Random pinning in a harmonic two-leg ladder: the zero-point energy

Atoms of mass 1 on the infinite two-leg ladder have one displacement x each. A site has 2 leg bonds and 1 rung bond. A bond costs ½K(x_i − x_j)², with K = 2 (leg) and 1 (rung), and each site has a tether 4x². Independently, with probability 1/4, each tether is removed.
Bound the quantum ground-state energy per atom, e, with ħ = 1.

Bounds and ranges, including those in percent, are rounded outwards (lower ends down, upper ends up). Gaps and other percentages come from the printed bounds.

Let ξ = 1 or 0 be the factor on a tether's stiffness, so that ξ_k = ⟨ξᵏ⟩ = 3/4 for every k ≥ 1. With D the force-constant matrix in mass-weighted coordinates, e = ½ tr √D per atom. This is 1.790393 to 1.790394 if every ξ = 1, and 1.043254 to 1.043298 if every ξ = 0. It is jointly concave in the ξ's and, as a trace norm, jointly convex in their square roots. By Jensen's inequality, the uniform crystal with ξ = 3/4 gives e ≤ 1.643, and that with ξ = 9/16 = ⟨√ξ⟩² gives e ≥ 1.520. Raising one ξ lowers D^(−1/2), and with it the slope of e in any other, so e is also concave in the probability. Two pure domains thus give e ≥ 3/4 × 1.790393 + 1/4 × 1.043254 ≥ 1.603.

At most μ₀ = 1 mode per atom can have ω > 0. The moments μ_k = tr Dᵏ per atom are sums over closed walks on the atoms. Staying has the weight (5 + 8ξ)/m, and stepping along a bond −K/m. Using one tether j times brings a factor ξ_j:
μ₁ = 5 + 8ξ₁ = 11
μ₂ = 34 + 80ξ₁ + 64ξ₂ = 142
μ₃ = 260 + 816ξ₁ + 960ξ₂ + 512ξ₃ = 1976
μ₄ = 2120 + 8320ξ₁ + 11904ξ₂ + 1152ξ₁² + 10240ξ₃ + 4096ξ₄ = 28688

Now 2e sums ω over the modes, and μ_k sums ω²ᵏ. By Hölder's inequality, e ≤ ½√(μ₀μ₁) ≤ 1.6584 and e ≥ ½√(μ₁³/μ₂) ≥ 1.5307. Polynomials that are nonnegative for ω ≥ 0 and have no odd power beyond ω, summed over the modes, do better:
(ω − 2)²(ω − 4)²(ω² + 12ω + 44) = ω⁶ − 48ω⁴ + 1200ω² − 3456ω + 2816 ≥ 0, so 6912e ≤ 2816μ₀ + 1200μ₁ − 48μ₂ + μ₃, or e ≤ 1.6169.
ω(ω − 3)²(ω − 4)²(61ω³ + 854ω² + 4309ω + 8232) = 61ω⁸ − 3194ω⁶ + 64621ω⁴ − 762480ω² + 1185408ω ≥ 0, so 2370816e ≥ 762480μ₁ − 64621μ₂ + 3194μ₃ − 61μ₄, or e ≥ 1.5912.

Such polynomials with n double roots need the moments up to μ_2n, and the best roots are Gauss nodes. The moments are exact, from an expansion in the fluctuations of ξ with the listed number of terms.
n | μ_2n/μ_(2n−1) | terms | e ≥ | e ≤ | gap/upper bound | seconds from n − 1 to n
2 | 14.5 | 15 | 1.5941 | 1.6150 | 1.3% | 0.001
3 | 15.3 | 39 | 1.6079 | 1.6117 | 0.24% | 0.001
4 | 15.7 | 94 | 1.61018 | 1.61127 | 0.068% | 0.002
5 | 16.1 | 216 | 1.61082 | 1.61116 | 0.021% | 0.002
6 | 16.3 | 479 | 1.611039 | 1.611138 | 0.0061% | 0.003
8 | 16.7 | 2183 | 1.611118 | 1.611132 | 0.00087% | 0.009
9 | 16.8 | 4544 | 1.611125 | 1.611131 | 0.00037% | 0.02
In all, 1.611125 ≤ e ≤ 1.611131.

The random mixture lies 0.468% to 0.470% above two pure domains. At other probabilities, with n = 15:
probability | μ₁ | μ₂ | e ≥ | e ≤ | excess over domains
0.1 | 12.2 | 163.6 | 1.719042 | 1.719043 | 0.195% to 0.197%
0.5 | 9 | 106 | 1.428470 | 1.428473 | 0.820% to 0.823%
0.75 | 7 | 70 | 1.240951 | 1.240995 | 0.884% to 0.891%
0.9 | 5.8 | 48.4 | 1.124361 | 1.124654 | 0.56% to 0.60%